The vertical singlet–triplet gap of the pentadienyl cation, by partitioning

The pentadienyl cation, C₅H₇⁺, is the planar all-trans zigzag CH₂–CH–CH–CH–CH₂, numbered 1 to 5 in that order. Its chain bonds lie in the yz plane at ±30° to +y, with the even atoms towards +z, and all its angles are 120°. Its bonds, and their symmetric copies, are C1–C2 = 1.37, C2–C3 = 1.42 and C–H = 1.09 Å. Ĥ is the Coulomb Hamiltonian of 4 π electrons (32 more are frozen) in 5 orbitals: π₁² π₂² of Hartree–Fock (RHF) in cc-pVDZ, and the 3 virtual π combinations closest to the STO-3G space. Its rounded integrals define a finite-basis problem, not the continuum one. Energies are in mEh, with totals counted from E(RHF) = −193.129 Eh. The Fock levels are π₁ −658 (28% on C3), π₂ −553 (28% each on C2 and C4), π₃ −128 (42% on C3), π₄ 69 (28% each on C1 and C5) and π₅ 182 (30% on C3). Percentages are uncertified weights of orbitals on atoms and, below, of vectors in excitations i → a of the RHF determinant (only the largest are listed). The active orbitals are then relaxed to minimize the mean energy of the two states below (CASSCF), and keep their names.

Bound G = E(triplet) − E(singlet) between the lowest states of each spin in these orbitals (labels in C₂v), from growing sets of perturbatively selected configurations. Bounds are rounded outwards. Widths are taken from the printed bounds; other table entries, intermediate steps and diagnostics use unrounded values.

As an exception, the bounds on G come from the printed bounds on the two energies. The Ritz bound U is rounded up.

Each set starts from the heaviest configuration in its spin's lowest state, as found by an untimed diagonalization. The kept configurations give a Ritz bound U, with residual r. Replacing Ĥ's block among the others by anything smaller gives a lower bound, as a small Schur complement. Two choices are a flat floor q, and a scaled diagonal U + κ(D − U), with D each configuration's mean energy. The best q and κ are found from that whole block, and proved by Cholesky factorizations. For small r, the scaled bound is usually about U − e₂/κ, where e₂ = Σr²/(D − U) is the second-order correction.

The singlet (28 ¹A₁ states) starts from RHF's occupations. Its largest second-order terms are 10.6 (π₂² → π₃²), 8.41 (π₁² → π₃²) and 7.72 (π₁ π₂ → π₄ π₅). With a residual norm of 187.40 and q = 146, the flat bound is 73.99 − √(72.01² + 187.40²) ≈ −126.8.
kept | ms | U | ‖r‖ | q | flat bound | e₂ | κ | scaled bound | state that limits κ
1 | 6 | 2.0 | 187 | 146 | −126.8 | 51.0 | 0.32 | −103.3 | 30% π₂² → π₃²
2 | 4 | −8.3 | 173 | 208 | −104.3 | 38.1 | 0.43 | −80.8 | 35% π₁ → π₃
4 | 5 | −19.4 | 151 | 257 | −90.4 | 27.7 | 0.55 | −68.1 | 20% π₁² → π₄²
6 | 4 | −30.4 | 126 | 257 | −78.6 | 16.4 | 0.60 | −57.0 | 21% π₁² → π₄²
9 | 5 | −40.9 | 94.5 | 262 | −74.1 | 9.33 | 0.63 | −57.1 | 52% π₁ → π₃
13 | 5 | −48.5 | 54.9 | 262 | −59.7 | 2.60 | 0.63 | −53.0 | 54% π₁ → π₃
With 9 kept, the scaled bound is 5.8 under the uncertified −51.251, and the flat one 23. Plain U − e₂ is no bound: with 1 kept it gives −49.0, above that −51.251.

The triplet (24 ³B₂ states) starts from π₂ → π₃. Its largest second-order terms are 16.6 (π₁ → π₄), 9.70 (π₁ π₂ → π₃ π₅) and 4.96 (π₂² → π₃ π₄). With a residual norm of 160.82 and q = 206, the flat bound is 149.19 − √(56.81² + 160.82²) ≈ −21.4.
kept | ms | U | ‖r‖ | q | flat bound | e₂ | κ | scaled bound | state that limits κ
1 | 7 | 92.4 | 161 | 206 | −21.4 | 51.6 | 0.34 | −1.1 | 30% π₁ π₂ → π₃²
2 | 4 | 76.7 | 139 | 226 | −6.5 | 29.5 | 0.43 | 20.3 | 35% π₁ π₂ → π₃²
3 | 5 | 72.8 | 137 | 262 | −1.0 | 26.9 | 0.48 | 22.2 | 33% π₂² → π₃ π₄
6 | 5 | 67.2 | 131 | 270 | 1.8 | 22.9 | 0.55 | 28.6 | 34% π₂² → π₃ π₄
8 | 4 | 60.5 | 114 | 348 | 19.8 | 15.6 | 0.60 | 34.7 | 41% π₂² → π₃ π₄
11 | 5 | 50.4 | 82.6 | 530 | 34.8 | 8.22 | 0.70 | 37.4 | 28% π₁ π₂ → π₄²
With 8 kept, the scaled bound is 7.4 under the uncertified 42.075, and the flat one 22. Plain U − e₂ is no bound: with 2 kept it gives 47.2, above that 42.075. Ignoring the signs outside the kept 8, as Gershgorin's discs do, would cut κ from 0.60 to 0.37.

Factorizations show that no other symmetry of either spin in this space falls below its bound. Row by row, with the better lower bound, G lies in [−3.1, 195.7], [28.6, 157.5], [41.6, 140.9], [59.0, 124.2], [75.6, 117.6] and [85.9, 103.4]. The last is [2.33, 2.82] eV, with a width of 19% of the uncertified |G| = 93.33 mEh. In this space the singlet is lower, as row 2 is the first to show.

Varying C2–C3, with new orbitals and about 45% kept:
C2–C3 | singlet | energy | triplet | energy | G
1.20 Å | ¹A₁, 91% RHF's occupations | [68.1, 71.3] | ³B₂, 92% π₂ → π₃ | [147.2, 156.7] | [75.9, 88.6]
1.42 Å | ¹A₁, 91% RHF's occupations | [−53.0, −48.5] | ³B₂, 89% π₂ → π₃ | [37.4, 50.4] | [85.9, 103.4]
1.60 Å | ¹A₁, 91% RHF's occupations | [−9.7, −4.8] | ³B₂, 84% π₂ → π₃ | [90.5, 105.6] | [95.3, 115.3]
1.70 Å | ¹A₁, 91% RHF's occupations | [33.2, 38.2] | ³B₂, 80% π₂ → π₃ | [139.5, 157.3] | [101.3, 124.1]